Boundary terms in a cluster bound for the extended Hubbard model on a chain with triangles, hexagons and four sites per cell at n = 7/8

Spin-½ electrons move on an infinite one-dimensional lattice with sites A, B, C and D in each cell. Each cell's bonds, with the far end's cell offset in brackets, are of four types:
  α: A–C, A–D
  β: C–D
  γ: A–A(1)
  δ: B–D(1), C–B(1)
Coordination numbers are 4 for A, 2 for B, and 3 for C and D.

  H = Σ_bonds [−t T_ij + V n_i n_j] + Σ_sites U d_i,

with T_ij = Σ_σ (c†_iσ c_jσ + h.c.), n_i = n_i↑ + n_i↓ and d_i = n_i↑ n_i↓. Here t = 1, V = 1 and U = 4. There are n = 7/8 electrons per site, or 7/2 per cell, and e is the ground-state energy per site.

Take the cluster A0 B0 C0 D0 A1 D1, with sites numbered 1 to 6 in that order. Sites are named by position, so B1 is site B of cell 1. Which equalities between the means of equivalent operators raise its lower bound on e most, starting from equal weights?

Bounds are rounded outwards (lower ones down, upper ones up). Gaps and percentages come from the printed numbers.

Averaging a ground state over the lattice's symmetries keeps its energy and gives equivalent terms equal means. The equivalent sites are C ~ D. So if a cluster operator h has the same total coefficient, for each type of term, as one cell of H − μ Σ n_i, then 4e − 3.5μ = ⟨h⟩, which is at least the lowest level λ of h over all sectors of particle number and Sᶻ. Each bound has its own best μ, and a cluster's means refer to a mixture of the lowest states of h with the right density. The cluster has the bonds α 13 14 56, β 34, γ 15, δ 26. Equal weights give
  h = −(2/3)(T_13 + T_14 + T_56) − (T_15 + T_34) − 2 T_26 + 2(d_1 + d_5) + 4 d_2 + (8/3)(d_3 + d_4 + d_6) + (2/3)(n_1 n_3 + n_1 n_4 + n_5 n_6) + (n_1 n_5 + n_3 n_4) + 2 n_2 n_6 − μ[0.5(n_1 + n_5) + n_2 + (2/3)(n_3 + n_4 + n_6)],
and e ≥ −0.6762 at μ ≈ 3.55. The largest sector has 400 states. Some of the means that should agree are (uncertified)
  T_13 0.836, T_14 0.836, T_56 0.410;
  n_1 n_3 0.347, n_1 n_4 0.347, n_5 n_6 0.621;
  n_1 0.513, n_5 0.815;
  n_3 0.856, n_4 0.856, n_6 0.812.

Upper bounds come from trial states. Uncorrelated sites, filled at random so as to minimize just the on-site terms, have energy 147/128. A Hartree–Fock state with no appreciable local spins and about equal densities on equivalent sites gives e ≤ 0.1270. Matrix-product states of bond dimension 16, 40 and 100 give e ≤ 0.1463, 0.0654 and 0.0265. A gap is the distance from a lower bound to 0.0265, relative to the energy 147/128 − 0.0265 ≈ 1.1219 gained over the uncorrelated sites.

If operators F and G are equivalent in the lattice, a multiple of F − G may be added to h, and the best one forces ⟨F⟩ = ⟨G⟩. We write S_i for the spin at i, X_ij = Σ_σ (c†_iσ c_jσ + h.c.) n_i,−σ, S_ij = ½ c†_i σ c_j + h.c. (σ being the Pauli matrices) and R_kij = c†_k↑ c†_k↓ (c_i↓ c_j↑ + c_j↓ c_i↑) + h.c. For the five types of operator whose means disagree most, among simple ones on up to three orbitals, imposing just the most violated relation gives
  n_5 T_13 − n_1 T_56, with mean 0.527: e ≥ −0.6392;
  T_14 − T_56, with mean 0.426: e ≥ −0.6583;
  n_6 T_13 − n_3 T_56, with mean 0.320: e ≥ −0.6660;
  n_5 − n_1, with mean 0.302: e ≥ −0.6621;
  n_5 n_6 − n_1 n_3, with mean 0.274: e ≥ −0.6636.
Each step below makes such trials and keeps the best, reoptimizing all coefficients. An arrow is a translation, and ~ another symmetry.
step | F | G | their sites | ⟨F⟩, ⟨G⟩ before | both after | lower bound | its rise as a share of the starting gap
1 | n_5 T_13 | n_1 T_56 | A1 A0 C0 ~ A0 A1 D1 | 0.731, 0.204 | 0.437 | −0.6392 | 5.3%
2 | T_14 | T_56 | A0 D0 → A1 D1 | 0.720, 0.583 | 0.636 | −0.6370 | 0.3%
3 | n_5 | n_1 | A1 → A0 | 0.725, 0.633 | 0.681 | −0.6353 | 0.2%
4 | X_13 | X_56 | A0 C0 ~ A1 D1 | 0.270, 0.209 | 0.240 | −0.6334 | 0.3%
5 | S_3·S_15 | S_6·S_15 | C0 A0 A1 ~ D1 A0 A1 | 0.027, −0.031 | −0.008 | −0.6299 | 0.5%
6 | n_4 | n_6 | D0 → D1 | 0.919, 0.848 | 0.875 | −0.6284 | 0.2%
7 | d_6 T_15 | d_3 T_15 | D1 A0 A1 ~ C0 A0 A1 | 0.187, 0.135 | 0.166 | −0.6261 | 0.3%
8 | n_3 | n_6 | C0 ~ D1 | 0.928, 0.855 | 0.883 | −0.6227 | 0.5%
9 | X_15 | X_51 | A0 A1 ~ A1 A0 | 0.339, 0.282 | 0.306 | −0.6211 | 0.2%
10 | R_513 | R_156 | A1 A0 C0 ~ A0 A1 D1 | 0.074, 0.026 | 0.046 | −0.6198 | 0.2%
11 | n_3 T_16 | n_6 T_35 | C0 A0 D1 ~ D1 C0 A1 | 0.077, −0.004 | 0.041 | −0.6185 | 0.2%
12 | S_1·S_56 | S_5·S_13 | A0 A1 D1 ~ A1 A0 C0 | −0.031, −0.059 | −0.043 | −0.6172 | 0.2%
13 | T_16 | T_35 | A0 D1 ~ C0 A1 | 0.052, 0.017 | 0.039 | −0.6160 | 0.2%
14 | n_4 T_13 | n_3 T_14 | D0 A0 C0 ~ C0 A0 D0 | 0.370, 0.322 | 0.342 | −0.6153 | 0.1%
15 | n_1 n_3 | n_5 n_6 | A0 C0 ~ A1 D1 | 0.575, 0.549 | 0.560 | −0.6144 | 0.1%

At step 5 the largest mismatch, 0.060 between n_4 and n_6, would have gained 0.0011, against 0.0035 for the one kept. Steps 1, 4, 5, 7, 9, 10, 11, 12, 13 and 14 bring in operators that h did not contain. Rounded to three decimals, the final certificate, at μ = 3.125, adds to h
  0.173(n_5 T_13 − n_1 T_56) + 0.142(T_14 − T_56) + 0.798(n_5 − n_1) + 0.461(X_13 − X_56) + 0.463(S_3·S_15 − S_6·S_15) + 0.149(n_4 − n_6) + 0.768(d_6 T_15 − d_3 T_15) + 0.284(n_3 − n_6) + 0.272(X_15 − X_51) + 0.465(R_513 − R_156) + 0.052(n_3 T_16 − n_6 T_35) + 0.693(S_1·S_56 − S_5·S_13) + 0.344(T_16 − T_35) + 0.125(n_4 T_13 − n_3 T_14) + 0.281(n_1 n_3 − n_5 n_6).
With 0, 1, 2, … electrons the lowest levels are about 0.00, −4.92, −8.65, −11.11, −13.395, −13.395, −13.396, −11.34, −8.54, −4.40, 0.61, 7.41, 15.00. The proved minimum gives e ≥ [−13.3957 + 3.125 × 3.5]/4 ≥ −0.6146. A separate certificate, not shown, has less rounded coefficients, and its own minimum over all particle numbers gives −0.6144.

Optimizing the weights of H's terms imposes 10 relations and gives −0.6254. Whole families, with P_ij = c†_i↑ c†_i↓ c_j↓ c_j↑ + h.c. and Y_ij = Σ_σ (c†_iσ c_jσ + h.c.)(n_i,−σ − n_j,−σ)², add to that:
family | more relations | lower bound | share of that gap closed
+ S_k·S_ij | 11 | −0.6163 | 1.4%
+ n_k T_ij | 11 | −0.6194 | 0.9%
+ X_ij | 11 | −0.6210 | 0.7%
+ n_k S_i·S_j | 11 | −0.6216 | 0.6%
+ S_i·S_j | 4 | −0.6220 | 0.5%
+ R_kij | 11 | −0.6231 | 0.4%
+ d_k S_i·S_j | 11 | −0.6241 | 0.2%
+ Y_ij | 4 | −0.6243 | 0.2%
+ n_k n_i n_j | 3 | −0.6244 | 0.2%
+ d_i d_j | 4 | −0.6244 | 0.2%
+ d_k T_ij | 11 | −0.6245 | 0.1%
+ n_i n_j | 2 | −0.6247 | 0.1%
+ n_i d_j | 11 | −0.6247 | 0.1%
+ P_ij | 4 | −0.6247 | 0.1%
+ T_ij | 2 | −0.6251 | 0.05%
+ the families on up to two orbitals together | 42 | −0.6092 | 2.5%
+ the families on up to three orbitals together | 111 | −0.6032 | 3.4%
The first eight families' largest mismatches at the optimized weights are S_3·S_15 0.017 against S_6·S_15 −0.037; n_5 T_13 0.499 against n_1 T_56 0.428; X_61 0.058 against X_35 0.033; n_6 S_3·S_5 0.014 against n_3 S_1·S_6 −0.006; S_1·S_3 −0.037 against S_5·S_6 −0.059; R_513 0.073 against R_156 0.037; d_3 S_1·S_5 −0.009 against d_6 S_1·S_5 −0.014; Y_56 0.370 against Y_13 0.339.
The last row took 16 s from a warm start, and the 15 chosen relations reach 85% of its gain over their starting point.

The gap 0.6297 of the best bound splits among the terms of H by the difference of their uncertified means:
term | coefficient per site | mean in the bound | in the best trial state | part of the gap
d_i on A | 1 | 0.0843 | 0.0983 | 0.0140
d_i on B | 1 | 0.2020 | 0.2127 | 0.0107
d_i on C and D | 2 | 0.1503 | 0.0980 | −0.1046
T_ij on α bonds | −0.5 | 0.6144 | 0.9235 | −0.1546
n_i n_j on α bonds | 0.5 | 0.5756 | 0.5218 | −0.0269
T_ij on β bonds | −0.25 | 1.7339 | 0.8988 | 0.2088
n_i n_j on β bonds | 0.25 | 0.4877 | 0.5642 | 0.0191
T_ij on γ bonds | −0.25 | 1.2109 | 0.7052 | 0.1264
n_i n_j on γ bonds | 0.25 | 0.2804 | 0.5117 | 0.0578
T_ij on δ bonds | −0.5 | 1.8172 | 1.0721 | 0.3726
n_i n_j on δ bonds | 0.5 | 0.5644 | 0.7770 | 0.1063
These approximate parts add up to 0.6296.

Result: −0.6032 ≤ e ≤ 0.0265, a gap of 56%. The lower bound comes from adding the families on up to three orbitals together, by a separate certificate that is not shown. The best mean-field energy found, 0.1270, is too high by 0.1005 to 0.7302.